Frustrating spins 1/2 and 3/2 on a doubly bridged pair of triangles

Sites 1, 2, 3, 5 have spin s = 3/2; sites 4, 6 have spin s = 1/2. H = Σ J Sᵢ·Sⱼ over 8 bonds:
J = 2 on 1–3, 2–3, 2–5
J = 1 on 3–4, 4–5, 5–6
J = x on 1–2, 4–6
As x rises from 0, bound the first point x* at which the ground state's total spin changes.

Bounds are rounded outwards (lower ones down, upper ones up), and the intercepts and slopes of the states' lines are rounded up. Percentages come from the printed bounds.

Write H = A + xB. For x ≤ 0, Lieb–Mattis applies to the sublattices {1,2,4,6} and {3,5}, of spins 2×3/2 + 2×1/2 = 4 and 2×3/2 = 3, so S = 1. Let E be the lowest energy with S = 1, and F that of the other 7 sectors. Certified diagonalization (<0.1 s) gives, at x = 0:
S | multiplets | energy ≥ | slope ⟨B⟩ ≤
0 | 13 | −19.194 | 1.639
1 | 33 | −20.476 | 2.304
2 | 41 | −18.367 | 2.188
3 | 37 | −15.023 | 2.078
4 | 25 | −10.168 | 2.053
The 3 sectors left out have energy ≥ −3.508.

Split B into solvable pieces:
  S₁·S₂ ≥ −(3/2)×(3/2 + 1) = −3.75
  S₄·S₆ ≥ −(1/2)×(1/2 + 1) = −0.75
So B ≥ −3.75 − 0.75 = −4.5. By Weyl, F ≥ −19.194 − 4.5x while E's state at x = 0 gives E ≤ −20.475 + 2.304x, so x* ≥ 1.281/6.804 ≥ 0.188.

E and F are concave, so they lie above their chords and below their states' lines ⟨A⟩ + x⟨B⟩. The spin holds while one of E's lines is under F's chords, and has changed once one of F's lines is under E's chords. A coarse scan first finds the spin changed at x = 1.5, so start there.
x = 1.5: E ≥ −17.599 with line −18.816 + 0.812x, and F ≥ −17.98 (S = 0) with line −17.368 − 0.407x.
  −20.475 + 2.304x minus F's chord is −1.281 at 0 and 0.961 at 1.5, so x* ≥ 1.5×1.281/2.242 ≥ 0.85.
  −17.368 − 0.407x minus E's chord is 3.108 at 0 and −0.3795 at 1.5, so x* ≤ 1.5×3.108/3.4875 ≤ 1.34.
x = 1: E ≥ −18.325 with line −20.191 + 1.868x, and F ≥ −17.991 (S = 0) with line −18.497 + 0.507x.
  [0, 1] is safe: at worst, at 1, −18.323 < −17.991.
  −20.191 + 1.868x minus F's chord is −0.332 at 1 and 0.591 at 1.5, so x* ≥ 1 + 0.5×0.332/0.923 ≥ 1.17.
  −17.368 − 0.407x minus E's chord is 0.55 at 1 and −0.3795 at 1.5, so x* ≤ 1 + 0.5×0.55/0.9295 ≤ 1.30.
x = 1.25: E ≥ −17.898 with line −19.777 + 1.504x, and F ≥ −17.928 (S = 0) with line −17.937 + 0.008x.
  −19.777 + 1.504x minus F's chord is −0.282 at 1 and 0.031 at 1.25, so x* ≥ 1 + 0.25×0.282/0.313 ≥ 1.2252.
  −17.937 + 0.008x minus E's chord is 0.396 at 1 and −0.029 at 1.25, so x* ≤ 1 + 0.25×0.396/0.425 ≤ 1.2330.
x = 1.23: E ≥ −17.9284 with line −19.8248 + 1.5419x, and F ≥ −17.9279 (S = 0) with line −17.9843 + 0.046x.
  [1, 1.23] is safe: at worst, at 1.23, −17.9282 < −17.9279.
  −19.8248 + 1.5419x minus F's chord is −0.000363 at 1.23 and 0.030575 at 1.25, so x* ≥ 1.23 + 0.02×0.000363/0.030938 ≥ 1.2302.
  −17.9843 + 0.046x minus E's chord is 0.00068 at 1.23 and −0.0288 at 1.25, so x* ≤ 1.23 + 0.02×0.00068/0.02948 ≤ 1.2305.

So 1.2302 ≤ x* ≤ 1.2305. The width is 0.024% of the lower end, and Weyl's bound reached 15% of that end. To first order in x, S = 0 would cross at (−19.194 + 20.476)/(2.304 − 1.639) ≈ 1.93. Classical spins start to cant near 1.03. Further diagonalization finds a ground state with S = 0 at x = 1.24, 1.5 and 2; S = 1 at x = 3; S = 2 at x = 5; S = 1 at x = 10.